The monomer–dimer gas on a three-dimensional net with coordination 3, 5 and 6

The infinite net has sites A, B, C and D in each cell (r₁,r₂,r₃). The bonds are A–A(1,0,0), A–B, A–C, A–C(0,−1,−1), A–D(0,0,−1), B–C(0,−1,0), B–D, C–C(1,0,0), C–D, D–D(1,0,0) and their translates, where a bare letter means cell 0. Dimers cover bonds, no two sharing a site, with activity z = 1/2. Bound the pressure p = lim (ln Z)/N per site.

Bounds are rounded outwards (lower ones down, upper ones up). Gaps and percentages come from the printed numbers.

By Heilmann–Lieb the matching polynomial's roots are real, with squares x ≤ 4(6 − 1) = 20. So p is the mean of g(x) = ½ ln(1 + (1/2)x), whose derivatives alternate in sign. By Godsil, ⟨xᵏ⟩ counts closed walks of length 2k on the tree of self-avoiding paths.

From A or C, the paths of 1, 2, … steps number 6, 26, 108, 438, 1796, and the closed walks of 2, 4, … steps 6, 6² + 4×5 + 2 + 4 = 62, 6³ + 2×6×26 + 4×5² + 2² + 4² + 108 = 756, then 10004 and 139028.
From B, the paths of 1, 2, … steps number 3, 14, 66, 270, 1106, and the closed walks of 2, 4, … steps 3, 3² + 2×5 + 4 = 23, 3³ + 2×3×14 + 2×5² + 4² + 66 = 243, then 2969 and 39271.
From D, the paths of 1, 2, … steps number 5, 20, 86, 362, 1502, and the closed walks of 2, 4, … steps 5, 5² + 2×5 + 2 + 2×4 = 45, 5³ + 2×5×20 + 2×5² + 2² + 2×4² + 86 = 497, then 6127 and 80893.
With six rings of 4 bonds per cell, the mean first departs from that on the tree of all non-reversing paths at k = 4: 7288 − 8×6/4 = 7276.

For k = 0, 1, …, the moments mₖ = ⟨xᵏ⟩ begin 1, 5, 48, 563, 7276, 99555, 1414248, 20629719. The means of (20 − x)xᵏ begin 15, 52, 397, 3984, 45965, 576852.

A Gauss, Radau or Lobatto rule replaces the spectrum by a few weighted nodes with the same moments up to order K, fixing none, one or both ends of x's range as nodes. The others are the roots of a polynomial that is orthogonal under the weight which vanishes at those ends. The rule integrates a Hermite interpolant of g, whose remainder has one sign, so rules with a node at 0 give lower bounds and the others upper bounds.
K = 1: Lobatto gives (3/4) g(0) + (1/4) g(20), so p ≥ 0.299.
   Gauss gives g(5), so p ≤ 0.627.
K = 2: Radau gives (23/48) g(0) + (25/48) g(48/5), so p ≥ 0.457.
   Radau gives (225/248) g(52/15) + (23/248) g(20) ≈ 0.4561 + 0.1112, so p ≤ 0.568.
K = 3: Lobatto gives 0.4094 g(0) + 0.55082 g(397/52) + 0.039736 g(20) ≈ 0 + 0.4330 + 0.0476, so p ≥ 0.480.
   Gauss, from the roots of 23x² − 323x + 511, gives 0.69423 g(1.8172) + 0.3058 g(12.23) ≈ 0.2244 + 0.3000, so p ≤ 0.525.
K = 4: Radau, from the roots of 511x² − 9356x + 32279, gives 0.3106 g(0) + 0.4890 g(4.612) + 0.2004 g(13.70) ≈ 0 + 0.292 + 0.206, so p ≥ 0.498.
   Radau, from the roots of 3251x² − 39116x + 49559, gives 0.62914 g(1.4391) + 0.3532 g(10.59) + 0.01766 g(20) ≈ 0.171 + 0.325 + 0.021, so p ≤ 0.517.
K = 5: Lobatto, from the roots of 49559x² − 808532x + 2375849, gives 0.2792 g(0) + 0.469356 g(3.84436) + 0.24334 g(12.470) + 0.008057 g(20) ≈ 0 + 0.25165 + 0.24078 + 0.00966, so p ≥ 0.5020.
   Gauss, from the roots of 10027x³ − 227310x² + 1247421x − 971426, gives 0.51262 g(0.92983) + 0.3473 g(7.133) + 0.14007 g(14.607) ≈ 0.09786 + 0.26373 + 0.14824, so p ≤ 0.5099.
K = 6: Radau, from the roots of 485713x³ − 13053076x² + 97814255x − 176050048, gives 0.2276 g(0) + 0.40980 g(2.6364) + 0.25877 g(9.0557) + 0.10383 g(15.182) ≈ 0 + 0.17228 + 0.22122 + 0.11165, so p ≥ 0.5051.
   Radau, from the roots of 6634497x³ − 137410984x² + 669056815x − 444708652, gives 0.47398 g(0.78708) + 0.347775 g(6.20946) + 0.1746 g(13.72) + 0.003627 g(20) ≈ 0.07864 + 0.24555 + 0.17999 + 0.00435, so p ≤ 0.5086.

Gaps are relative to the last row's midpoint, p ≈ 0.507, and some odd K are skipped.
K | p ≥ | p ≤ | gap/p
6 | 0.5051 | 0.5086 | 0.69%
7 | 0.5057 | 0.5073 | 0.32%
8 | 0.50632 | 0.50702 | 0.14%
10 | 0.50655 | 0.50671 | 0.032%
12 | 0.506608 | 0.506642 | 0.0067%
These rules and 12 exact moments took 3 s. The Mayer series begins 5/4 − 3 + 563/48 − 1819/32 ≈ −46.86, with growing terms. At K = 8, knowing only x ≤ 40 gives p ≤ 0.50715, and having no ceiling p ≤ 0.50727, which multiply the gap by 1.2 and 1.4.

The covered share of the sites is ρ = ⟨zx/(1 + zx)⟩. Its derivatives in x alternate too, and the rules without the top node are Padé approximants. These are the first few.
ρ ≤ 5z/(1 + 5z) ≤ 0.7143
ρ ≥ 25z/(5 + 48z) ≥ 0.4310
ρ ≤ (115z + 511z²)/(23 + 323z + 511z²) ≤ 0.5933
ρ ≥ (2555z + 22252z²)/(511 + 9356z + 32279z²) ≥ 0.5159
ρ ≤ (50135z + 655254z² + 971426z³)/(10027 + 227310z + 1247421z² + 971426z³) ≤ 0.5572
K = 12 gives 0.54373 ≤ ρ ≤ 0.54402. The Bethe approximation, which ignores rings, gives p ≈ 0.50633, and that lies 0.055% of p below the lower bound.